The transverse-field Ising model on a rectified pentagonal prism, at Γ = 0.5

With Pauli matrices on 15 sites, H = C − Γ Σ Xᵢ and C = Σ J ZᵢZⱼ over 30 bonds:
J = −1 on the path 1–2–…–15, 1–3, 1–7, 1–15, 2–5, 2–6, 3–12, 4–10, 4–12, 5–10, 6–8, 7–15, 8–14, 9–11, 9–14, 11–13, 13–15
Bound the lowest energy E₀.

Bounds are rounded outwards (lower ones down, upper ones up), and the values g(b) are rounded down before they are summed. Errors come from the printed bounds.

C is least, −30, in 2 configurations, such as all up. So −30 − 15×0.5 = −37.5 ≤ E₀ ≤ −30. Give each site half of its bonds' energy, of size at most ½Σ|J|. Xᵢ anticommutes with that, so E₀ ≥ −15×√(0.5² + 2²) ≥ −30.924.

No off-diagonal element is positive, so E₀ ≥ min Hψ/ψ over configurations, for any ψ > 0 (Barta). Take ψ = r^(C/2) with r = 0.52. If flipping site i raises C by 2bᵢ, then Hψ/ψ = Σ g(bᵢ) with g(b) = −b/2 − 0.5×0.52ᵇ, which is at least −2.037 at b = 4, −1.136 at 2, −0.5 at 0, −0.85 at −2, −4.839 at −4. The worst configuration at each value of C:
C | configurations | down spins of the worst | Hψ/ψ
−30 | 2 | {} | 15g(4) ≥ −30.555
−22 | 30 | {1} | 10g(4) + 4g(2) + g(−4) ≥ −29.753
−18 | 80 | {1,2} | 8g(4) + 4g(2) + g(0) + 2g(−2) ≥ −23.04
−14 | 580 | {2,4} | 7g(4) + 4g(2) + 2g(0) + 2g(−4) ≥ −29.481
−10 | 1744 | {1,2,4} | 5g(4) + 5g(2) + g(0) + 3g(−2) + g(−4) ≥ −23.754
−6 | 4780 | {1,4,6} | 4g(4) + 4g(2) + 4g(0) + 3g(−4) ≥ −29.209
−2 | 8560 | {1,2,4,8} | 2g(4) + 5g(2) + 3g(0) + 3g(−2) + 2g(−4) ≥ −23.482
2 | 9050 | {1,4,6,9} | g(4) + 4g(2) + 6g(0) + 4g(−4) ≥ −28.937
6 | 6000 | {1,2,4,8,11} | 3g(2) + 6g(0) + 3g(−2) + 3g(−4) ≥ −23.475
10 | 1942 | {1,4,6,9,13} | 10g(0) + 5g(−4) ≥ −29.195
So Barta's bound is E₀ ≥ −30.555.

The eigenvector certifies −30.46937 ≤ E₀ ≤ −30.46936. It has mean X ≈ 0.13, and weight ≈ 0.94 on the 2 minima of C. Optimized Barta and Rayleigh bounds, with sizes counted after symmetry, and errors from that upper end relative to the 0.46936 that it gains below −30:
  log ψ ∝ C (1 parameter): −30.528 (12%) and −30.406 (13%)
  a weight per bond (2 parameters): −30.528 (12%) and −30.406 (13%)
  + ZᵢZⱼ at distance 2 (7 parameters): −30.485 (3.3%) and −30.4625 (1.5%)
  + all ZᵢZⱼ (10 parameters): −30.480 (2.3%) and −30.4648 (0.97%)
  + any function of each bᵢ (14 parameters, 0.2 s): −30.46977 (0.087%) and −30.46912 (0.051%)
Minimizing ⟨H⟩ subject only to ⟨O†O⟩ ≥ 0 needs no enumeration. It gives −30.530 (13%; 32 moments) with O spanned by 1 and single Paulis, −30.530 (13%; 76 moments) with bond ZZ too and −30.46975 (0.083%; 562 moments, 2 s) with all bond strings.

The two simple lower bounds at other fields, each retuned:
Γ | anticommutation ≥ | r | Barta ≥ | E₀ ≤
0.25 | −30.24 | 0.43 | −30.13 | −30.11
1 | −33.55 | 0.6272 | −32.33 | −31.88
3 | −54.09 | 0.831 | −51.46 | −48.42
10 | −152.98 | 0.949 | −151.67 | −150.79